Grand potential of free fermions on the stacked Lieb lattice with two types of bond at T = 1/2

The infinite stacked Lieb lattice has sites A, B and C in each cell (r₁,r₂,r₃). With a bare letter meaning cell 0, the bonds of type 1 are the translates of A–A(0,0,1), A–B, A–B(−1,0,0), A–C and A–C(0,−1,0); those of type 2 are the translates of B–B(0,0,1) and C–C(0,0,1). Spinless fermions hop with the one-particle matrix h, whose elements are −2 on type 1 and −1 on type 2, at zero chemical potential. With Boltzmann's constant 1, bound W = −T ln 2 − Ω, where Ω is the grand potential per site.

Bounds are rounded outwards (lower ones down, upper ones up), and the gaps between them come from the printed numbers. The factor by which the site weights grow is rounded up to a multiple of 1/2.

Over h's eigenvalues ε, Ω = ⟨ε⟩/2 − T⟨ln 2cosh(ε/2T)⟩. So W is the mean of g(x) = (1/2) ln cosh(√x) over the spectrum of x = h². As a sum of T ln(1 + x/ν²) over Matsubara frequencies ν, g has derivatives of alternating sign. The absolute entries of h map the site weights (5, 3, 3) to (44, 26, 26), at most 9 times as much, so x ≤ 81.

Summing the squares in a row of hᵏ gives the diagonal of h²ᵏ.
At A, h²: 6×2² = 24; h⁴: 24² + 8×6² + 6×4² = 960; h⁶: 2×104² + 4×68² + 8×20² + 8×14² + 14×8² = 45792; h⁸: 960² + 2×336² + 8×330² + 4×264² + 8×68² + 24×48² + 4×32² + 8×30² + 6×16² = 2402496.
At B and C, h²: 2×2² + 2×1² = 10; h⁴: 10² + 4×6² + 6×4² + 2×1² = 342; h⁶: 2×68² + 2×35² + 12×16² + 4×14² + 6×8² + 2×1² = 15940; h⁸: 342² + 4×330² + 6×184² + 2×92² + 12×48² + 12×44² + 2×32² + 4×30² + 14×16² + 2×1² = 832742.

For k = 0, 1, …, the moments mₖ = ⟨xᵏ⟩ begin 1, 44/3, 548, 77672/3, 4067980/3, 75756648, 4433374824, 268811689072. The means of (81 − x)xᵏ begin 199/3, 640, 55492/3, 2223452/3, 34078812, 1702913664.

A Gauss, Radau or Lobatto rule replaces the spectrum by a few weighted nodes with the same moments up to order K, fixing none, one or both ends of x's range as nodes. The others are the roots of a polynomial that is orthogonal under the weight which vanishes at those ends. The rule integrates a Hermite interpolant of g, whose remainder has one sign, so rules with a node at 0 give lower bounds and the others upper bounds.
K = 1: Lobatto gives (199/243) g(0) + (44/243) g(81), so W ≥ 0.752.
   Gauss gives g(44/3), so W ≤ 1.569.
K = 2: Radau gives (749/1233) g(0) + (484/1233) g(411/11), so W ≥ 1.063.
   Radau gives 0.9297 g(1920/199) + 0.07033 g(81) ≈ 1.123 + 0.292, so W ≤ 1.415.
K = 3: Lobatto gives 0.5456 g(0) + 0.4250 g(28.90) + 0.02941 g(81) ≈ 0 + 0.995 + 0.122, so W ≥ 1.117.
   Gauss, from the roots of 749x² − 40170x + 178708, gives 0.7771 g(4.896) + 0.2229 g(48.74) ≈ 0.595 + 0.701, so W ≤ 1.296.
K = 4: Radau, from the roots of 44677x² − 3206147x + 40926221, gives 0.4492 g(0) + 0.4076 g(16.61) + 0.1432 g(55.15) ≈ 0 + 0.689 + 0.482, so W ≥ 1.171.
   Radau, from the roots of x² − 45.6633x + 161.716, gives 0.7290 g(3.869) + 0.25781 g(41.794) + 0.01322 g(81) ≈ 0.4714 + 0.7440 + 0.0549, so W ≤ 1.271.

Gaps are relative to the last row's midpoint, W ≈ 1.23, and some odd K are skipped.
K | W ≥ | W ≤ | gap/W
5 | 1.189 | 1.249 | 4.9%
6 | 1.207 | 1.242 | 2.8%
7 | 1.213 | 1.236 | 1.9%
8 | 1.219 | 1.233 | 1.1%
10 | 1.2238 | 1.2293 | 0.45%
12 | 1.2253 | 1.2277 | 0.20%
14 | 1.22591 | 1.22689 | 0.080%
These rules and 14 exact moments took 0.3 s. The high-temperature series begins 11/3 − 137/6 + 38836/135 − 493969/108 ≈ −4305, with growing terms. Over a range of T, K = 8 gives:
T | W ≥ | W ≤
2 | 0.706164 | 0.706169
1 | 0.99979 | 1.00064
1/2 | 1.219 | 1.233
1/4 | 1.347 | 1.389
1/8 | 1.411 | 1.475

The derivatives of ½√x tanh(√x/2T) and of √x alternate too. At K = 14, the first gives the energy −1.4947 ≤ ⟨H − μN⟩ ≤ −1.4891 per site, hence for the entropy s = (⟨H − μN⟩ − Ω)/T, 0.155 ≤ s ≤ 0.169. The second gives −1.546 ≤ Ω ≤ −1.513 at T = 0.